Raising a lower bound a few operators at a time: 3 electrons in 5 orbitals of AlS at 1.82 Å

AlS, with its nuclei 1.82 Å apart along z. We keep 3 electrons in 5 localized ROHF/cc-pVTZ orbitals of the doublet, and freeze the other 26. Filled in the mean field: 1 = σ(Al–S). Half filled: 2 = sp(Al). Empty: 3 = πx*(Al–S), 4 = πy*(Al–S), 5 = σ*(Al–S).

Let a_p and b_p remove an up and a down electron from orbital p, and E_pq = a_p†a_q + b_p†b_q. Then H = Σ h_pq E_pq + ½ Σ (pq|rs) (E_pq E_rs − δ_qr E_ps) is defined by these rounded integrals, with h_pq = h_qp and (pq|rs) = (qp|rs) = (rs|pq). Any others are set to zero. That can drop small repulsion integrals, apart from their mean field, which we add to h. With that and the rounding, this H is only a model of the active space. Energies are in millihartree.
h11 = −1578, h22 = −906, h33 = −766, h44 = −766, h55 = −621, h12 = 53, h15 = 27, h25 = −81
(11|11) = 556, (11|22) = 282, (11|33) = 308, (11|44) = 308, (11|55) = 383, (22|22) = 372, (22|33) = 288, (22|44) = 288, (22|55) = 268, (33|33) = 298, (33|44) = 268, (33|55) = 275, (44|44) = 298, (44|55) = 275, (55|55) = 311
(12|12) = 34, (13|13) = 16, (14|14) = 16, (15|15) = 55, (23|23) = 38, (24|24) = 38, (25|25) = 32, (34|34) = 15, (35|35) = 23, (45|45) = 23
(11|12) = −78, (11|15) = −47, (11|25) = 55, (22|12) = 26, (22|15) = 9, (22|25) = −33, (33|12) = 2, (33|15) = 8, (33|25) = 9, (44|12) = 2, (44|15) = 8, (44|25) = 9, (55|12) = −31, (55|15) = −20, (55|25) = 26
(12|15) = 28, (12|25) = −23, (13|23) = 17, (13|35) = 10, (14|24) = 17, (14|45) = 10, (15|25) = −14, (23|35) = 14, (24|45) = 14

E₀ is the lowest energy of this finite-basis H for 3 electrons with total spin 1/2. ⟨H⟩ is linear in the moments γ_pq = ⟨E_pq⟩ and Γ(pq|rs) = ⟨E_pq E_rs⟩ − δ_qr γ_ps, the spin-free one- and two-electron reduced density matrices (RDMs). As H is real, we can take the state to be real, with γ_pq = γ_qp and Γ(pq|rs) = Γ(rs|pq) = Γ(qp|sr). Minimizing ⟨H⟩ over all values of the moments that meet a chosen set of necessary conditions is a semidefinite program, and gives a lower bound (the variational 2-RDM method, or bootstrap).

Our operators are the excitations E_pq, the triplet excitations M_pq = √6 b_p†a_q, the singlet pairs S_pq = b_q a_p + b_p a_q, the triplet pairs T_pq = √6 a_q a_p, the hole pairs S† and T†, and c_p = √2 a_p and c†. The square roots only clear fractions. Averaging a state over all directions of its spin leaves γ and Γ unchanged, so we always do so, for trial states too. Then γ and Γ determine the averages of our operators' products. Normal ordering gives
⟨E_pq†E_rs⟩ = δ_pr γ_qs + Γ(qp|rs)
⟨M_pq†M_rs⟩ = 3δ_pr γ_qs − Γ(qp|rs) − 2Γ(qs|rp)
⟨S_pq†S_rs⟩ = Γ(pr|qs) + Γ(ps|qr)
⟨T_pq†T_rs⟩ = Γ(pr|qs) − Γ(ps|qr)
For holes, add 2δ_pq w_rs + 2δ_rs w_pq − δ_ps w_rq − δ_rq w_ps to each Γ(pq|rs), where w = δ − γ.

The N-representability conditions that we impose are:
- Sum rules, two for the number of electrons and one for the total spin: Σ γ_pp = 3, Σ_r Γ(pq|rr) = 2γ_pq and Σ Γ(pq|qp) = 0.
- Box bounds: 0 ≤ γ_pp ≤ 2, 0 ≤ Γ(pp|qq) ≤ 4, and any other γ is within ±1 and Γ within ±2.
- ⟨A†A⟩ ≥ 0 for each single operator A above.
- The square O†O has ⟨O†O⟩ ≥ 0 for every real combination O of the operators in a chosen basis, so that their moment matrix ⟨A†B⟩ is positive semidefinite. It has a block for each type of operator, and the constant 1 counts as type E. Complete blocks give the P (S, T), Q (S†, T†) and G (E, M) conditions.

This H is small enough to diagonalize, so we do that first. To make a trial state, we take the main kets of the exact lowest state, and optimize and round their amplitudes. This trial state, which we don't normalize, gives an upper bound. In its kets, pq creates the singlet pair a_p†b_q† + a_q†b_p†, pp creates a_p†b_p†, and a lone p creates a_p†.
ψ = 500|11 2⟩ − 17|55 2⟩ − 15|25 1⟩ + 12|33 1⟩ + 12|44 1⟩ + 10|22 5⟩ − 7|15 2⟩ − 6|22 1⟩ − 6|33 2⟩ − 6|44 2⟩ − 6|55 1⟩
Its energy is U ≈ −2980.892, and its correlation energy, counted from its first ket, is 4.9. The orbitals hold 1.99, 1.00, 0.00, 0.00 and 0.00 electrons, each rounded separately. By the gap we mean U minus the lower bound, and by a gain or loss a rise or fall of the lower bound. We also solve with complete blocks beforehand, and use that bound and E₀ to judge our progress and decide when to stop.

We start with these operators in the basis:
Complete blocks: S
The bound is then −3658.

At each step we look for single operators or small groups that would rule out the current minimizer, and shortlist them, mainly by cheap estimates that use ψ. We try each candidate by solving again, and keep the one that raises the bound most per operator. Those that we show or work through are picked afterwards: the winner, and a sample that favours large gains and violations. Choices are made before rounding, and ties or very near ties are broken arbitrarily. Gains, losses and computed bounds follow from the rounded gaps, so a very small gain or loss shows as zero. Moments, matrix entries, weights and other diagnostics are each rounded from unrounded values, so they can disagree in the last digits, or show as zero when small. Numbers are computed in floating point unless they are called proved. Proved bounds are rounded outwards, and the windows between them come from the printed numbers, as do percentages. By the minimizer we mean the optimal moments, taken near their analytic centre if they aren't unique.

The dual solution is a certificate: it writes ⟨H⟩ as the bound plus nonnegative terms, such as weighted squares. A term's slack is its value in ψ, so the slacks add up to the gap and show where the bound, or ψ, falls short. In a tight certificate, an operator's square can therefore have a large weight only if the operator nearly annihilates ψ. A certificate's split into squares isn't unique, so squares that we quote in different places can come from different splits. In tables, O combines the new operators, and perhaps some already in the basis, so that its square has a negative average at the minimizer.

Step 1. The gap is 677. We try 22 candidates, and show 10.
The off-diagonal moments that lower the minimizer's energy most, relative to ψ, are Γ(11|25) = −2 (0.00 in ψ; coefficient 110 in ⟨H⟩, counting every term with this moment), γ25 = 1 (0.00 in ψ; coefficient −162 in ⟨H⟩), Γ(11|12) = 0.99 (0.01 in ψ; coefficient −156 in ⟨H⟩) and γ12 = −1 (0.01 in ψ; coefficient 106 in ⟨H⟩).
add | O | ⟨O†O⟩ | in ψ | gain
E12, E15 | E12 − E15 | −6.0 | <0.01 | 189
E15, E22 | E15 + 0.8 E22 | −2.5 | 0.65 | 130
E22, E25 | E25 − 0.6 E22 | −0.83 | 0.36 | 158
M11, M12 | M11 + M12 | −12 | <0.1 | 87
M11, M12, M15 | M12 + 0.7 M11 − 0.4 M15 | −11 | <0.1 | 433
M12, M15 | M12 − M15 | −10 | <0.1 | 296
S11†, S12†, S15† | S11† − 0.9 S12† − 0.6 S15† | −11 | <0.1 | 304
T12, T25 | T25 − 0.7 T12 | −4.1 | 1.4 | 130
T14, T24 | T14 + T24 | −8.0 | <0.01 | 8
T12†, T15† | T12† + T15† | −14 | <0.1 | 223
We keep M12 and M15. Since M15 takes an electron from the nearly empty σ*(Al–S), it nearly annihilates ψ, and its square averages to only 0.011 there. The new certificate has M15 in the square of M15 − 0.23 M12, with weight 132.

Step 2. The gap is 381. We try 22 candidates, and show 10.
Terms with most slack, taking at most one from each block: 68(2 + Γ(15|22)) has 136; the square of S12 − 0.54 S11 + 0.34 S15 − 0.32 S25 + … with weight 61 has 125.
(a) The minimizer has γ12 = −1 (0.01 in ψ; coefficient 106 in ⟨H⟩) and Γ(11|12) = 0.98 (0.01 in ψ; coefficient −156 in ⟨H⟩). For A = S11† and B = S12†,
⟨A†A⟩ = 4 − 4γ11 + 2Γ(11|11) = 0
⟨A†B⟩ = −2γ12 + 2Γ(11|12) = 3.96, ⟨B†B⟩ = 2 − γ11 − γ22 + Γ(11|22) + Γ(12|21) = 0
So O = A − B has ⟨O†O⟩ = −7.9, against 0.01 in ψ.
Adding S11† and S12† would constrain γ12, whose box-bound term has slack 38. They gain 87.
(b) The minimizer has Γ(15|22) = −2 (0.00 in ψ; coefficient 18 in ⟨H⟩), γ22 = 1.01, γ55 = 0.01, Γ(15|51) = 0.01 and Γ(22|22) = 0.03. For O = E15 + 0.8 E22,
⟨O†O⟩ = [γ55 + Γ(15|51)] + 0.64[γ22 + Γ(22|22)] + 1.6Γ(15|22) = 0.02 + 0.67 − 3.20 = −2.51, against 0.65 in ψ.
Adding E15 and E22 would constrain Γ(15|22), whose box-bound term has slack 136. They gain 124.
(c) The minimizer has γ12 = −1 (0.01 in ψ; coefficient 106 in ⟨H⟩), Γ(11|12) = 0.98 (0.01 in ψ; coefficient −156 in ⟨H⟩), γ11 = 1.98, Γ(11|11) = 1.95, Γ(11|22) = 1.99 and Γ(12|21) = −1.00. For O = M11 + M12,
⟨O†O⟩ = [3γ11 − 3Γ(11|11)] + [3γ22 − 2Γ(11|22) − Γ(12|21)] + 2[3γ12 − 3Γ(11|12)] = 0.09 + 0.05 − 11.88 = −11.74, against less than 0.1 in ψ.
Adding M11 would constrain γ15 and γ12, whose box-bound terms have slack 46 + 38 = 84. It gains 137.
Gains from other candidates: the constant and E12 → 37; M25 → 5; M44 → 8; M52 → 83; S11† and S15† → 51; T12 and T25 → 128; T13 and T23 → 8.
We keep M11, which flips the spin in σ(Al–S).

Step 3. The gap is 243.7. We try 22 candidates, and show 13.
Slack in each block or other part of the certificate, leaving out any that rounds to zero: box bounds 151, single operators 1, M 2, S 90.
Terms with most slack: 68(2 + Γ(15|22)) has 136; the square of S12 − 0.54 S11 − 0.53 S25 − 0.25 S55 + … with weight 41 has 82.
(a) The minimizer has Γ(12|25) = 1.95 (0.05 in ψ; coefficient −46 in ⟨H⟩), γ22 = 1.02, γ55 = 0.01, Γ(11|55) = 0.00, Γ(15|22) = −2, Γ(15|51) = 0.00 and Γ(22|22) = 0.05. For O = M15 + 0.5 M22,
⟨O†O⟩ = [3γ55 − 2Γ(11|55) − Γ(15|51)] + 0.25[3γ22 − 3Γ(22|22)] − [2Γ(12|25) + Γ(15|22)] = 0.03 + 0.73 − 1.90 = −1.14, against 0.67 in ψ.
Adding M22 would constrain Γ(15|22), whose box-bound term has slack 136. It gains 92.3.
(b) The minimizer has γ11 = 1.97, γ15 = 0.08, Γ(12|21) = −1.00 and Γ(25|52) = 0.00. For O = E25 − 0.8 E21,
⟨O†O⟩ = [γ55 + Γ(25|52)] + 0.64[γ11 + Γ(12|21)] − 1.6[γ15 + Γ(12|25)] = 0.01 + 0.62 − 3.25 = −2.62, against 0.57 in ψ.
Adding E21 and E25 gains 112.7.
Gains from other candidates: E12 and E52 → 114.2; E15 and E22 → 126.5; M21 → 61.9; M21, M22 and M25 → 199.3; M25 → 14.9; M44 → 1.0; M52 → 78.0; S15† and S25† → 55.3; T12, T15 and T25 → 142.6; T12 and T25 → 128.1; T12† and T25† → 111.0.
We keep M22, which flips the spin in sp(Al). The new certificate has M22 in the square of M15 − 0.23 M12 + 0.23 M22 + …, with weight 149, and its cross terms with M22 supply 48 of the coefficient 52 of Γ(12|22) in ⟨H⟩.

Step 4. The gap is 151.4. We try 22 candidates.
Slack by part: box bounds 15, single operators 1, M 19, S 116.
Terms with most slack: the square of S12 − 0.49 S11 + 0.34 S25 − 0.29 S55 + … with weight 50 has 96.
As a check, we then solve for each operator not yet in block M, with these gains: M13 → 0.0; M14 → 0.0; M21 → 68.6; M23 → 0.0; M24 → 0.0; M25 → 14.7; M31 → 0.0; M32 → 0.0; M33 → 0.0; M34 → 0.0; M35 → 0.0; M41 → 0.0; M42 → 0.0; M43 → 0.0; M44 → 0.0; M45 → 0.0; M51 → 9.7; M52 → 35.1; M53 → 0.0; M54 → 0.0; M55 → 8.3.
The best of these is also the best of our candidates. We keep M21, which moves an electron from σ(Al–S) to sp(Al) and flips its spin.

Step 5. The gap is 82.8. We try 22 candidates, and show 8.
The minimizer has Γ(12|51) = 2 (0.00 in ψ; coefficient 56 in ⟨H⟩) and Γ(12|55) = 2 (0.00 in ψ; coefficient −62 in ⟨H⟩). For A = M25, B = M11 and C = M15,
⟨A†A⟩ = 3γ55 − 2Γ(22|55) − Γ(25|52) = 0.03
⟨A†B⟩ = −Γ(11|25) − 2Γ(12|51) = −2.01, ⟨B†B⟩ = 3γ11 − 3Γ(11|11) = 0.22
⟨A†C⟩ = −2Γ(12|55) − Γ(15|52) = −2, ⟨B†C⟩ = 3γ15 − 3Γ(11|15) = −0.12, ⟨C†C⟩ = 3γ55 − 2Γ(11|55) − Γ(15|51) = 0.18
So O = A + 0.7B + 0.7C has ⟨O†O⟩ = −5.5, against 0.01 in ψ.
Adding M25 gains 38.4.
Other candidates:
add | O | ⟨O†O⟩ | in ψ | gain
E12, E15, E55 | E12 − 0.8 E55 − 0.6 E15 | −4.7 | 0.01 | 14.6
E15, E22 | E15 + 0.7 E22 | −1.2 | 0.50 | 31.1
E15, E25 | E15 + E25 | −3.8 | <0.01 | 7.6
M52 | M11 + 0.5 M52 | −1.1 | 0.76 | 34.2
M55 | M12 − M55 | −3.8 | 0.01 | 8.7
T12, T15, T25 | T15 − 0.9 T25 + 0.7 T12 | −14 | 1.4 | 50.1
T12†, T15†, T25† | T15† + 0.9 T12† − 0.8 T25† | −11 | 1.9 | 31.4
We keep M25, which moves an electron from σ*(Al–S) to sp(Al) and flips its spin. Since M25 takes an electron from the nearly empty σ*(Al–S), it nearly annihilates ψ, and its square averages to only 0.0049 there. The new certificate has M25 in the square of M25 + 0.68 M12 − 0.24 M21 + 0.04 M15 + …, with weight 47.

Step 6. The gap is 44.4. We try 22 candidates, and show 7.
Terms with most slack: the square of M15 + 0.67 M25 − 0.58 M11 − 0.39 M21 + … with weight 34 has 21; the square of S55 + 0.63 S15 + 0.34 S22 + 0.23 S11 + … with weight 54 has 9.
Off the diagonal, the energy is lowered most by Γ(11|12) = 0.21 (0.01 in ψ; coefficient −156 in ⟨H⟩), Γ(12|25) = 0.62 (0.05 in ψ; coefficient −46 in ⟨H⟩) and Γ(15|22) = −0.79 (0.00 in ψ; coefficient 18 in ⟨H⟩).
The minimizer has Γ(15|22) = −0.79 (0.00 in ψ; coefficient 18 in ⟨H⟩), γ11 = 1.95, γ22 = 0.99, γ55 = 0.06, Γ(15|15) = −0.29, Γ(15|51) = −0.02 and Γ(22|22) = 0.01. For O = E15 + 0.7 E22 + 0.3 E51,
⟨O†O⟩ = [γ55 + Γ(15|51)] + 0.49[γ22 + Γ(22|22)] + 0.09[γ11 + Γ(15|51)] + 1.82Γ(15|22) + 0.6Γ(15|15) = 0.04 + 0.49 + 0.17 − 1.44 − 0.17 = −0.91, against 0.63 in ψ.
Adding E15, E22 and E51 gains 14.0.
Other candidates:
add | O | ⟨O†O⟩ | in ψ | gain
E11, E15, E22 | E15 + 0.9 E22 − 0.3 E11 | −1.1 | 0.10 | 17.5
E12, E52 | E12 − 0.5 E52 | −0.36 | 0.21 | 8.7
M33 | M33 − 0.8 M15 | −0.41 | 0.007 | 0.1
M44 | M44 − 0.8 M15 | −0.41 | 0.007 | 0.1
M52 | M12 − 0.3 M52 | −0.26 | 0.31 | 9.7
T12, T25 | T25 − 0.4 T12 | −0.66 | 0.45 | 14.1
We keep M52, which moves an electron from sp(Al) to σ*(Al–S) and flips its spin.

Step 7. The gap is 34.7. We try 23 candidates, and show 7.
(a) The minimizer has Γ(13|35) = −0.170 (0.00 in ψ; coefficient 20 in ⟨H⟩), γ33 = 0.006, γ55 = 0.03, Γ(11|55) = 0.01, Γ(15|33) = 0.17, Γ(15|51) = −0.01 and Γ(33|33) = 0.006. For O = M33 − 0.8 M15,
⟨O†O⟩ = [3γ33 − 3Γ(33|33)] + 0.64[3γ55 − 2Γ(11|55) − Γ(15|51)] + 1.6[2Γ(13|35) + Γ(15|33)] = 0.00 + 0.05 − 0.27 = −0.22, against 0.007 in ψ.
Adding M33 gains 0.5. The new minimizer satisfies this square mainly by moving Γ(13|35) from −0.17 to 0.00.
(b) The minimizer has Γ(12|25) = 0.36 (0.05 in ψ; coefficient −46 in ⟨H⟩), Γ(15|15) = −0.243 (−0.07 in ψ; coefficient 55 in ⟨H⟩), γ11 = 1.95, γ22 = 1.01, γ55 = 0.032, Γ(11|55) = 0.015, Γ(15|22) = −0.37, Γ(15|51) = −0.009 and Γ(22|22) = 0.03. For O = M15 + 0.1 M22 − 0.1 M51,
⟨O†O⟩ = [3γ55 − 2Γ(11|55) − Γ(15|51)] + 0.01[3γ22 − 3Γ(22|22)] + 0.01[3γ11 − 2Γ(11|55) − Γ(15|51)] − 0.18[2Γ(12|25) + Γ(15|22)] + 0.6Γ(15|15) = 0.075 + 0.029 + 0.058 − 0.063 − 0.146 = −0.047, against 0.044 in ψ.
Adding M51 gains 6.7.
Gains from other candidates: E11, E12 and E22 → 13.8; S11† and S15† → 2.7; S11† and S22† → 2.5; T12 and T25 → 4.9; T14 and T45 → 0.0.
We keep M51, which moves an electron from σ(Al–S) to σ*(Al–S) and flips its spin. To see why M15 and M51 go together, note that M15|55 2⟩ = −M51|11 2⟩. These kets have amplitudes −17 and 500 in ψ, so they cancel in M15 − 0.034 M51. Its square averages to 0.0043 in ψ, against 0.011 for M15 alone. The new certificate has M51 in the square of M15 + 0.13 M11 + 0.11 M22 − 0.05 M51 + …, with weight 157, and its cross terms with M51 supply 48 of the coefficient 55 of Γ(15|15) in ⟨H⟩.

Step 8. The gap is 27.96. We try 23 candidates, and show 12.
(a) The minimizer has Γ(12|25) = 0.28 (0.05 in ψ; coefficient −46 in ⟨H⟩), γ22 = 1.015, Γ(12|21) = −1.003 and Γ(25|52) = 0.01. For O = E12 − 0.3 E52,
⟨O†O⟩ = [γ22 + Γ(12|21)] + 0.09[γ22 + Γ(25|52)] − 0.6Γ(12|25) = 0.012 + 0.092 − 0.168 = −0.064, against 0.067 in ψ.
Adding E12 and E52 gains 1.12.
(b) The minimizer has γ12 = 0.19 (0.01 in ψ; coefficient 106 in ⟨H⟩), Γ(12|22) = −0.10 (0.01 in ψ; coefficient 52 in ⟨H⟩), γ11 = 1.95, Γ(11|22) = 1.98 and Γ(22|22) = 0.04. For O = S12† + S22†,
⟨O†O⟩ = [2 − γ11 − γ22 + Γ(11|22) + Γ(12|21)] + [4 − 4γ22 + 2Γ(22|22)] + 2[2Γ(12|22) − 2γ12] = 0.01 + 0.02 − 1.16 = −1.13, against 0.01 in ψ.
Adding S12† and S22† gains 14.32.
Gains from other candidates: the constant and E12 → 0.85; E11 and E12 → 1.33; E11, E12 and E22 → 14.63; E11, E15 and E22 → 6.00; E15 and E22 → 1.33; M44 → 0.21; M55 → 0.86; T13 and T35 → 0.00; T14 and T24 → 0.00; T14 and T45 → 0.00.
We keep S12† and S22†. The new certificate has S22† in the square of S12† + 0.35 S22†, with weight 56.

Step 9. The gap is 13.64. We try 22 candidates, and show 6.
Terms with most slack: the square of M12 + 0.86 M25 + 0.72 M15 + 0.26 M11 + … with weight 47 has 7.1.
Off the diagonal, the energy is lowered most by Γ(12|25) = 0.33 (0.05 in ψ; coefficient −46 in ⟨H⟩), Γ(11|12) = 0.05 (0.01 in ψ; coefficient −156 in ⟨H⟩) and Γ(15|22) = −0.30 (0.00 in ψ; coefficient 18 in ⟨H⟩).
add | O | ⟨O†O⟩ | in ψ | gain
E11, E15, E22 | E15 + 0.9 E22 − 0.4 E11 | −0.54 | 0.016 | 8.73
E15, E33, E44 | E15 − 0.7 E33 − 0.7 E44 | −0.42 | 0.006 | 8.26
M44 | M44 − 0.8 M15 | −0.22 | 0.007 | 0.10
T13, T35 | T13 + T35 | −0.64 | 0.002 | 0.00
T14, T45 | T14 + T45 | −0.64 | 0.002 | 0.00
T12†, T25† | T12† − 0.2 T25† | −0.10 | 0.11 | 1.51
We keep E11, E15 and E22. Note that E22|11 2⟩ = 0.5 E11|11 2⟩. So this ket of ψ is annihilated by E22 − 0.5 E11. Its square averages to 0.004 in ψ, against 1.0 for E22 alone. The new certificate has E11 in the square of E15 + 0.97 E22 − 0.49 E11, with weight 30, and its cross terms with E11 supply −29 of the coefficient −94 of Γ(11|15) in ⟨H⟩.

Step 10. The gap is 4.91. We try 24 candidates, and show 9.
Terms with most slack: the square of M12 + 0.84 M15 + 0.42 M11 − 0.39 M25 + … with weight 43 has 2.7; the square of S22 + 0.91 S33 + 0.91 S44 − 0.9 S15 + … with weight 22 has 0.6.
(a) The minimizer has Γ(12|12) = −0.09 (0.00 in ψ; coefficient 34 in ⟨H⟩), γ11 = 1.98, γ22 = 1.00, Γ(11|11) = 1.97 and Γ(22|22) = 0.01. For O = S11† + S22†,
⟨O†O⟩ = [4 − 4γ11 + 2Γ(11|11)] + [4 − 4γ22 + 2Γ(22|22)] + 4Γ(12|12) = 0.02 + 0.02 − 0.36 = −0.32, against 0.013 in ψ.
Adding S11† gains 2.18.
(b) The minimizer has γ25 = 0.011 (0.002 in ψ; coefficient −162 in ⟨H⟩), Γ(12|51) = 0.007 (−0.001 in ψ; coefficient 56 in ⟨H⟩), Γ(12|21) = −1.003 (−0.995 in ψ; coefficient 34 in ⟨H⟩), γ22 = 1.003, γ55 = 0.012 and Γ(15|51) = 0.000. For O = E12 − 0.7 E15,
⟨O†O⟩ = [γ22 + Γ(12|21)] + 0.49[γ55 + Γ(15|51)] − 1.4[γ25 + Γ(12|51)] = 0.000 + 0.006 − 0.025 = −0.019, against 0.0040 in ψ.
Adding E12 gains 0.56.
Gains from other candidates: E25 → 0.46; E51 → 0.20; M13, M31 and M32 → 0.00; M33 → 0.00; M44 → 0.00; M55 → 0.18; T24 and T45 → 0.00.
We keep S11†, which puts a singlet pair into σ(Al–S).

Step 11. The gap is 2.734. We try 23 candidates, and show 9.
Slack by part: box bounds 0.04, single operators 0.35, E 0.14, M 1.15, S 0.59, S† 0.46.
Terms with most slack: the square of M15 − 0.17 M12 + 0.05 M22 − 0.04 M21 + … with weight 219 has 0.8; the square of S33 + S44 + 0.3 S22 + 0.21 S25 + … with weight 65 has 0.35.
add | O | ⟨O†O⟩ | in ψ | gain
E12 | E12 + 0.5 E22 − 0.26 E11 | −0.0050 | 0.0057 | 0.241
E12, E52 | E12 − 0.1 E52 | −0.0073 | 0.0052 | 0.649
E12, E55 | E12 + 0.6 E22 − 0.4 E55 − 0.3 E11 | −0.010 | 0.0044 | 0.648
M44 | M44 − 0.4 M25 + 0.3 M12 − 0.3 M15 | −0.0038 | 0.0015 | 0.022
M55 | M55 − 0.5 M11 − 0.5 M12 | −0.0055 | 0.0081 | 0.215
S15† | S12† + 0.9 S15† − 0.5 S11† | −0.010 | 0.0070 | 0.220
S25† | S12† − 0.7 S11† − 0.1 S25† | −0.017 | 0.0056 | 0.545
S55† | S11† + 0.8 S22† + 0.04 S55† | −0.0067 | 0.0062 | 0.153
T15, T25 | T15 − T25 | −0.016 | 0.0023 | 0.169
We keep S25†, which puts a singlet pair into sp(Al) and σ*(Al–S). Note that S12†|25 1⟩ = −S25†|11 2⟩ and S12†|15 2⟩ = −S25†|11 2⟩. In ψ, |25 1⟩, |15 2⟩ and |11 2⟩ have amplitudes −15, −7 and 500, so they cancel in S12† − 0.044 S25†. Its square averages to 0.0026 in ψ, against 0.0047 for S12† alone. The new certificate has S25† in the square of S12† − 0.52 S11† − 0.09 S25† + 0.04 S22†, with weight 69, and its cross terms with S25† supply −12 of the coefficient −46 of Γ(12|25) in ⟨H⟩.

Step 12. The gap is 2.189. We try 22 candidates, and show 10.
add | O | ⟨O†O⟩ | in ψ | gain
1 | E22 + 0.9 E15 − 0.24 E11 − 0.52 | −0.0015 | 0.0040 | 0.038
E12, E51, E55 | E12 + 0.8 E22 − 0.6 E55 − 0.4 E11 + 0.02 E51 | −0.0089 | 0.0047 | 0.527
E51 | E15 + 0.74 E22 − 0.37 E11 + 0.05 E51 | −0.0037 | 0.0027 | 0.120
E52 | E15 + 0.95 E22 − 0.48 E11 − 0.02 E52 | −0.00037 | 0.0057 | 0.011
E55 | E22 + 0.8 E15 − 0.5 E11 − 0.4 E55 | −0.0029 | 0.0035 | 0.060
M44 | M44 − 0.6 M11 | −0.0032 | 0.0030 | 0.037
M55 | M55 + 0.5 M25 | −0.0050 | 0.0028 | 0.200
S55† | S11† + 0.6 S22† + 0.1 S25† + 0.04 S55† | −0.0062 | 0.0067 | 0.395
T15, T25 | T15 − 0.6 T25 | −0.0080 | 0.0014 | 0.095
T24, T45 | T24 + T45 | −0.0065 | 0.00043 | 0.000
We keep S55†, which puts a singlet pair into σ*(Al–S). Note that S11†|55 2⟩ = S55†|11 2⟩. These kets have amplitudes −17 and 500 in ψ, so they cancel in S11† + 0.034 S55†. Its square averages to 0.0027 in ψ, against 0.0073 for S11† alone. The new certificate has S55† in the square of S12† − 0.83 S11† − 0.1 S25† − 0.04 S55† + …, with weight 56, and its cross terms with S55† supply −10 of the coefficient −28 of Γ(15|25) in ⟨H⟩.

Step 13. The gap is 1.794. We try 22 candidates, and show 8.
Terms with most slack: the square of S33 + S44 + 0.44 S25 + 0.41 S22 + … with weight 57 has 0.49; the square of S12† + 0.29 S22† − 0.14 S11† − 0.05 S25† + … with weight 95 has 0.27.
Off the diagonal, the energy is lowered most by Γ(11|12) = 0.020 (0.012 in ψ; coefficient −156 in ⟨H⟩), Γ(15|15) = −0.082 (−0.068 in ψ; coefficient 55 in ⟨H⟩), Γ(12|15) = −0.032 (−0.020 in ψ; coefficient 56 in ⟨H⟩) and Γ(13|13) = −0.057 (−0.024 in ψ; coefficient 16 in ⟨H⟩).
add | O | ⟨O†O⟩ | in ψ | gain
E12, E52, E55 | E12 + 0.5 E22 − 0.4 E55 − 0.26 E11 − 0.05 E52 | −0.0056 | 0.0021 | 0.495
E12, E55 | E12 + 0.7 E22 − 0.5 E55 − 0.35 E11 | −0.0040 | 0.0045 | 0.200
M33 | M33 − 0.8 M11 | −0.0053 | 0.0053 | 0.029
M44 | M44 − 0.8 M11 | −0.0053 | 0.0053 | 0.029
M55 | M55 + 0.5 M25 | −0.0039 | 0.0028 | 0.093
S33† | S12† + 0.6 S11† + 0.6 S22† + 0.03 S33† | −0.0038 | 0.0068 | 0.129
S33†, S44† | S12† + 0.7 S11† + 0.6 S22† + 0.04 S33† + 0.04 S44† | −0.010 | 0.0082 | 0.276
S44† | S12† + 0.6 S11† + 0.6 S22† + 0.03 S44† | −0.0038 | 0.0068 | 0.129
We keep E12, E52 and E55.

Step 14. The gap is 1.299. We try 22 candidates, and show 9.
Slack by part: box bounds 0.03, single operators 0.13, E 0.31, M 0.25, S 0.52, S† 0.06.
Terms with most slack: the square of S33 + S44 + 0.7 S25 + 0.29 S22 + … with weight 57 has 0.32; the square of E12 + 0.77 E22 − 0.48 E55 − 0.39 E11 + … with weight 80 has 0.24.
(a) The minimizer has Γ(11|15) = 0.007 (0.002 in ψ; coefficient −94 in ⟨H⟩) and γ15 = 0.006 (0.002 in ψ; coefficient 54 in ⟨H⟩). For A = E15, B = E22, C = E11 and D = E51,
⟨A†A⟩ = γ55 + Γ(15|51) = 0.0049
⟨A†B⟩ = Γ(15|22) = 0.0019, ⟨B†B⟩ = γ22 + Γ(22|22) = 0.9965
⟨A†C⟩ = γ15 + Γ(11|15) = 0.0132, ⟨B†C⟩ = Γ(11|22) = 1.9854, ⟨C†C⟩ = γ11 + Γ(11|11) = 3.983
⟨A†D⟩ = Γ(15|15) = −0.081, ⟨B†D⟩ = Γ(15|22) = 0.002, ⟨C†D⟩ = Γ(11|15) = 0.007, ⟨D†D⟩ = γ11 + Γ(15|51) = 1.99
So O = A + 0.57B − 0.29C + 0.04D has ⟨O†O⟩ = −0.0016, against 0.0016 in ψ.
Adding E51 gains 0.154.
(b) The minimizer has Γ(55|55) = 0.0050 (0.0026 in ψ). For A = M55, B = M25 and C = M12,
⟨A†A⟩ = 3γ55 − 3Γ(55|55) = 0.00291
⟨A†B⟩ = −3Γ(25|55) = −0.00536, ⟨B†B⟩ = 3γ55 − 2Γ(22|55) − Γ(25|52) = 0.0085
⟨A†C⟩ = −Γ(12|55) − 2Γ(15|52) = 0.0017, ⟨B†C⟩ = −3Γ(12|52) = −0.0001, ⟨C†C⟩ = 3γ22 − 2Γ(11|22) − Γ(12|21) = 0.009
So O = A + 0.6B − 0.2C has ⟨O†O⟩ = −0.00076, against 0.0027 in ψ.
Adding M55 gains 0.019.
Gains from other candidates: E13, E31 and E32 → 0.063; E13, E31 and E53 → 0.062; E21 → 0.010; M33 → 0.114; M44 → 0.114; S33† and S44† → 0.057; T24 and T45 → 0.000.
We keep E51, which moves an electron from σ(Al–S) to σ*(Al–S). Note that E15|55 2⟩ = E51|11 2⟩. These kets have amplitudes −17 and 500 in ψ, so they cancel in E15 + 0.034 E51. Its square averages to 0.00055 in ψ, against 0.0028 for E15 alone. The new certificate has E51 in the square of E22 + 0.89 E12 + 0.73 E15 + 0.04 E51 + …, with weight 41, and its cross terms with E51 supply 3.7 of the coefficient 18 of Γ(15|22) in ⟨H⟩.

Step 15. The gap is 1.145. We try 22 candidates.
Off the diagonal, the energy is lowered most by Γ(11|12) = 0.017 (0.012 in ψ; coefficient −156 in ⟨H⟩), Γ(15|15) = −0.080 (−0.068 in ψ; coefficient 55 in ⟨H⟩) and Γ(12|15) = −0.030 (−0.020 in ψ; coefficient 56 in ⟨H⟩).
As a check, we then solve for each operator not yet in block E, with these gains: the constant → 0.014; E13 → 0.000; E14 → 0.000; E21 → 0.016; E23 → 0.000; E24 → 0.000; E25 → 0.045; E31 → 0.000; E32 → 0.000; E33 → 0.000; E34 → 0.000; E35 → 0.000; E41 → 0.000; E42 → 0.000; E43 → 0.000; E44 → 0.000; E45 → 0.000; E53 → 0.000; E54 → 0.000.
And for each not yet in block M: M13 → 0.000; M14 → 0.000; M23 → 0.000; M24 → 0.000; M31 → 0.000; M32 → 0.000; M33 → 0.098; M34 → 0.000; M35 → 0.000; M41 → 0.000; M42 → 0.000; M43 → 0.000; M44 → 0.098; M45 → 0.000; M53 → 0.000; M54 → 0.000; M55 → 0.035.
The best of these is also the best of our candidates. We keep M33, which flips the spin in πx*(Al–S).

Step 16. The gap is 1.047. We try 22 candidates, and show 10.
(a) The minimizer has Γ(24|45) = −0.0032 (0.0000 in ψ; coefficient 28 in ⟨H⟩) and Γ(25|44) = 0.0032 (0.0000 in ψ; coefficient 18 in ⟨H⟩). For A = T24 and B = T45,
⟨A†A⟩ = Γ(22|44) − Γ(24|42) = 0
⟨A†B⟩ = Γ(24|45) − Γ(25|44) = −0.0064, ⟨B†B⟩ = Γ(44|55) − Γ(45|54) = 0
So O = A + B has ⟨O†O⟩ = −0.013, against 0.0004 in ψ.
Adding T24 and T45 gains 0.064.
(b) The minimizer has Γ(14|41) = −0.0030 (−0.0006 in ψ; coefficient 16 in ⟨H⟩) and Γ(14|14) = −0.048 (−0.024 in ψ; coefficient 16 in ⟨H⟩). For A = E14, B = E42 and C = E41,
⟨A†A⟩ = γ44 + Γ(14|41) = 0
⟨A†B⟩ = Γ(14|24) = −0.031, ⟨B†B⟩ = γ22 + Γ(24|42) = 1.00
⟨A†C⟩ = Γ(14|14) = −0.048, ⟨B†C⟩ = γ12 + Γ(14|42) = 0.02, ⟨C†C⟩ = γ11 + Γ(14|41) = 1.99
So O = A + 0.03B + 0.02C has ⟨O†O⟩ = −0.0021, against 0.00017 in ψ.
Adding E14, E41 and E42 gains 0.111, though none of them helps alone.
(c) The minimizer has Γ(24|45) = −0.0032 (0.0000 in ψ; coefficient 28 in ⟨H⟩) and Γ(44|44) = 0.0030 (0.0014 in ψ). For A = M44, B = M11 and C = M25,
⟨A†A⟩ = 3γ44 − 3Γ(44|44) = 0
⟨A†B⟩ = −Γ(11|44) − 2Γ(14|41) = 0.0030, ⟨B†B⟩ = 3γ11 − 3Γ(11|11) = 0.005
⟨A†C⟩ = −2Γ(24|45) − Γ(25|44) = 0.0032, ⟨B†C⟩ = −Γ(11|25) − 2Γ(12|51) = −0.001, ⟨C†C⟩ = 3γ55 − 2Γ(22|55) − Γ(25|52) = 0.007
So O = A − 0.4B − 0.4C has ⟨O†O⟩ = −0.0034, against 0.0021 in ψ.
Adding M44 gains 0.197.
Gains from other candidates: the constant → 0.018; E14 and E41 → 0.059; E25 → 0.039; E33 → 0.012; S33† → 0.022; S33† and S44† → 0.055; T14, T24 and T45 → 0.082.
We keep M44, which flips the spin in πy*(Al–S). The new certificate has M44 in the square of M33 + M44 − 0.4 M11 − 0.32 M25 + …, with weight 55.

Step 17. The gap is 0.850. We try 22 candidates, and show 11.
Terms with most slack: the square of S25 + 0.97 S33 + 0.97 S44 + 0.65 S22 + … with weight 36 has 0.22; the square of E12 + 0.54 E22 − 0.39 E55 − 0.28 E11 + … with weight 100 has 0.19.
(a) The minimizer has Γ(24|45) = −0.0010 (0.0000 in ψ; coefficient 28 in ⟨H⟩) and Γ(25|44) = 0.0009 (0.0000 in ψ; coefficient 18 in ⟨H⟩). For A = T24 and B = T45,
⟨A†A⟩ = Γ(22|44) − Γ(24|42) = 0
⟨A†B⟩ = Γ(24|45) − Γ(25|44) = −0.0019, ⟨B†B⟩ = Γ(44|55) − Γ(45|54) = 0
So O = A + B has ⟨O†O⟩ = −0.0038, against 0.00043 in ψ.
Adding T24 and T45 gains 0.000.
(b) The minimizer has Γ(55|55) = 0.0045 (0.0026 in ψ) and Γ(25|55) = 0.0017 (0.0012 in ψ; coefficient 52 in ⟨H⟩). For A = M55, B = M25 and C = M33,
⟨A†A⟩ = 3γ55 − 3Γ(55|55) = 0.0028
⟨A†B⟩ = −3Γ(25|55) = −0.0052, ⟨B†B⟩ = 3γ55 − 2Γ(22|55) − Γ(25|52) = 0.0075
⟨A†C⟩ = −Γ(33|55) − 2Γ(35|53) = 0, ⟨B†C⟩ = −2Γ(23|35) − Γ(25|33) = 0.0010, ⟨C†C⟩ = 3γ33 − 3Γ(33|33) = 0.0005
So O = A + 0.7B − 0.5C has ⟨O†O⟩ = −0.0014, against 0.0025 in ψ.
Adding M55 gains 0.046.
(c) The minimizer has Γ(14|41) = −0.0015 (−0.0006 in ψ; coefficient 16 in ⟨H⟩) and Γ(14|14) = −0.041 (−0.024 in ψ; coefficient 16 in ⟨H⟩). For A = E14, B = E42 and C = E41,
⟨A†A⟩ = γ44 + Γ(14|41) = 0.00085
⟨A†B⟩ = Γ(14|24) = −0.026, ⟨B†B⟩ = γ22 + Γ(24|42) = 1.00
⟨A†C⟩ = Γ(14|14) = −0.041, ⟨B†C⟩ = γ12 + Γ(14|42) = 0.02, ⟨C†C⟩ = γ11 + Γ(14|41) = 1.99
So O = A + 0.03B + 0.02C has ⟨O†O⟩ = −0.00063, against 0.00017 in ψ.
Adding E14, E41 and E42 gains 0.001.
Gains from other candidates: the constant → 0.004; the constant, E21 and E25 → 0.105; E14, E24 and E41 → 0.000; E21 and E25 → 0.054; E21, E25 and E44 → 0.055; E25 → 0.029; S33† and S44† → 0.047; T14 and T45 → 0.000.
We keep M55, which flips the spin in σ*(Al–S).

With 23 operators added, the bound is −2981.696 and the gap is 0.804. We stop here, because little is left to gain in this way.

Gains from completing one block: E → 0.225; M → 0.055; S† → 0.082; T → 0.175; T† → 0.000.
Completing every block, which gives all of P, Q and G, would leave a gap of 0.507. Adding the T1 and T2 conditions as well, ⟨O†O + OO†⟩ ≥ 0 for every cubic O, would leave 0.030.

To see which of the first 16 choices still matter, we take each out of the final basis in turn:
operators | gain when added | loss if removed now
M12, M15 | 296 | 6.62
M11 | 137 | 0.267
M22 | 92.3 | 0.556
M21 | 68.6 | 0.542
M25 | 38.4 | 0.297
M52 | 9.7 | 0.097
M51 | 6.7 | 0.614
S12†, S22† | 14.32 | 1.901
E11, E15, E22 | 8.73 | 0.445
S11† | 2.18 | 1.854
S25† | 0.545 | 0.262
S55† | 0.395 | 0.230
E12, E52, E55 | 0.495 | 0.497
E51 | 0.154 | 0.092
M33 | 0.098 | 0.201
M44 | 0.197 | 0.201

The sum-of-squares certificate for the conditions that we chose, rounded to rational numbers and verified in exact arithmetic, proves E₀ ≥ −2981.697. These are some of its main squares:
weight | operator | slack
186 | M15 − 0.2 M25 − 0.13 M55 − 0.11 M12 + … | 0.08
177 | S44 + 0.05 S22 + 0.05 S12 + 0.04 S25 + … | 0.07
177 | S33 + 0.05 S22 + 0.05 S12 + 0.04 S25 + … | 0.06
114 | S25 − 0.25 S22 + 0.09 S55 − 0.05 S12 + … | 0.06
100 | E12 + 0.51 E22 − 0.39 E55 − 0.26 E11 + … | 0.18
38 | S11† − 0.55 S12† + 0.24 S22† + 0.08 S25† + … | 0.04

With the trial state, we have proved −2981.697 ≤ E₀ ≤ −2980.892, a window of 0.805, or 16% of ψ's correlation energy. Our earlier diagonalization gave E₀ ≈ −2980.919, so the lower bound is off by 0.778 and the upper by 0.027.